An infinite doubly bridged ribbon of CaH₂, with a cell of 6.1 bohr and model ions

The chain runs along x with period a = 6.1 bohr, and each cell holds Ca at (0, 0, 0) and H at ±(1/2, 2.95, 0), given as (x/a, y, z) with y and z in bohr. The atoms are clamped model ions, with Z = 2, r_c = 1.75 for Ca, and Z = 1, r_c = 0 for H (a bare nucleus). They repel as point charges, and attract an electron by −Z[erf(2r/r_c + 2) + erf(2r/r_c − 2)]/2r. Electrons, N = 4 per cell, move in all of three-dimensional space with kinetic energy p²/2 and repulsion 1/r (atomic units). Bound the ground-state energy per cell, e, in the limit of long periodic supercells.

Bounds are rounded outwards (lower ones down, upper ones up). Gaps and percentages come from the printed numbers.

From below. Replace the repulsion by erf(r/s)/r with s = 2.5, which is smaller and has a positive Fourier transform. Its energy then lies above its tangent at any reference charge (Onsager). Neutralize each ion by Gaussian clouds ∝ exp(−r²/w²), with the charges Ca 1.1 (w = 3.2) + 0.9 (w = 3.3); H 0.8 (w = 0.52) + 0.2 (w = 0.9). The electrons become independent, and a cloud of charge q adds q erf(r/√(w² + s²))/r to its ion's potential, which makes it short-ranged:

r | 0.8 | 2 | 3 | 5 | 7
Ca | 0.39 | −0.15 | −0.19 | −0.034 | −0.0045
H | −0.83 | −0.14 | −0.033 | −0.0012 | ≈ 0

The constants per cell are −N/(s√π) = −0.9027 for the electrons' self-energy, −0.8584 for the clouds', and 0.3447 from the leftover repulsions Σqq′ erfc(d/√(w² + w′² + s²))/d between sites at distance d. They come from these pairs, at unrounded d:

pair | d | number per cell | energy
Ca–H | 4.243 | 4 | 0.2780
H–H | 5.900 | 1 | 0.0003
Ca–Ca | 6.100 | 1 | 0.0648
H–H | 6.100 | 2 | 0.0004
others | – | – | 0.0012

Neumann walls can only lower the levels, so cut space at a centred tube of cross-section 17 × 11. Outside it the potential exceeds −0.027, so nothing there lies below the Fermi level, −0.234. Each screened ion's potential is negative from the walls on, so adding its mirror images lowers the potential inside and makes it periodic. Those bands are certified with 4400 cosine and plane waves, where a Schur complement for the others costs 0.051, and on 32 k-points, where concavity in k costs 0.00052. With both allowances they sum to at least −1.0833, and the occupied ones, with all but the farthest waves' part of that complement, are:

band | parity | near k = 0 | sampled range | electrons | energy
1 | even in y, even in z | −0.303 | −0.303 to −0.266 | 2 | −0.5713
2 | odd in y, even in z | −0.266 | −0.266 to −0.234 | 2 | −0.5007
The energies total −1.0720. Concavity, the farthest waves and rounding take off another 0.0113.

From above. Take Bloch orbitals that vanish on the walls (3918 waves, periodic parts frozen around each of 11 k-points). Confining the electric field to the tube can only raise its energy (Thomson), which bounds the electrostatics by an Ewald sum over mirror images, whose cores only repel. The freezing damps exchange at separation r by no more than a factor 1 − (r/36)², and what lies beyond is negative and dropped.

trial state | kinetic | ions and Hartree ≤ | exchange ≤ | e ≤ | time
unpolarized | 1.2637 | −2.0625 | −0.9639 | −1.762 | 6 s

The lower bound depends on the clouds as follows, each with its own s. The sums list the three constants in the order above, and gaps are relative to the trial state's exchange energy.

clouds | s | constants + bands | e ≥ | gap to −1.762, over 0.9639 | time
points (w = 0) | 3.2 | −0.7052 − 1.0579 + 0.1231 − 1.0307 | −2.671 | 94% | 20 s
Ca 2 (w = 3.2); H 1 (w = 0.69) | 2.5 | −0.9027 − 0.8570 + 0.3379 − 1.0791 | −2.501 | 77% | 20 s
Ca 1.1 (w = 3.2) + 0.9 (w = 3.3); H 0.8 (w = 0.52) + 0.2 (w = 0.9) | 2.5 | −0.9027 − 0.8584 + 0.3447 − 1.0833 | −2.500 | 77% | 19 s

At fixed clouds, s trades two losses, measured here in the best trial state: the dropped repulsion erfc(r/s)/r, mirror images included, and the energy of the density's fluctuations about its mean.

s | dropped repulsion | fluctuations | constants + bands | e ≥
1.1 | 0.111 | 1.20 | −2.0516 − 1.2894 + 0.2043 − 0.1461 | −3.283
1.8 | 0.234 | 0.512 | −1.2538 − 1.0234 + 0.2616 − 0.5753 | −2.591
2.5 | 0.366 | 0.265 | −0.9027 − 0.8584 + 0.3447 − 1.0833 | −2.500
3.1 | 0.485 | 0.165 | −0.7280 − 0.7581 + 0.4345 − 1.4894 | −2.541
3.8 | 0.634 | 0.103 | −0.5939 − 0.6683 + 0.5585 − 1.9454 | −2.650

The walls can also be moved in. The spreads are the electrons' uncertified rms y and z.

tube | potential outside ≥ | e ≥ (Neumann) | spread | e ≤ (Dirichlet) | spread
13 × 7 | −0.19 | −2.583 | 2.91, 1.20 | −1.674 | 2.78, 1.05
15 × 9 | −0.072 | −2.511 | 2.90, 1.13 | −1.745 | 2.83, 1.20
17 × 11 | −0.027 | −2.500 | 2.90, 1.09 | −1.762 | 2.85, 1.28

So −2.500 ≤ e ≤ −1.762, a gap of 0.185 per electron. Per cell it is 77% of the trial exchange energy and 42% of the upper bound's size. Narrowing the tube to 13 × 7 costs 0.083 below and 0.088 above. At s = 2.5 the two losses make up 49.6% and 35.9% of the gap, and the band sum's allowances 7.0%, which leaves 7.5% for the rest.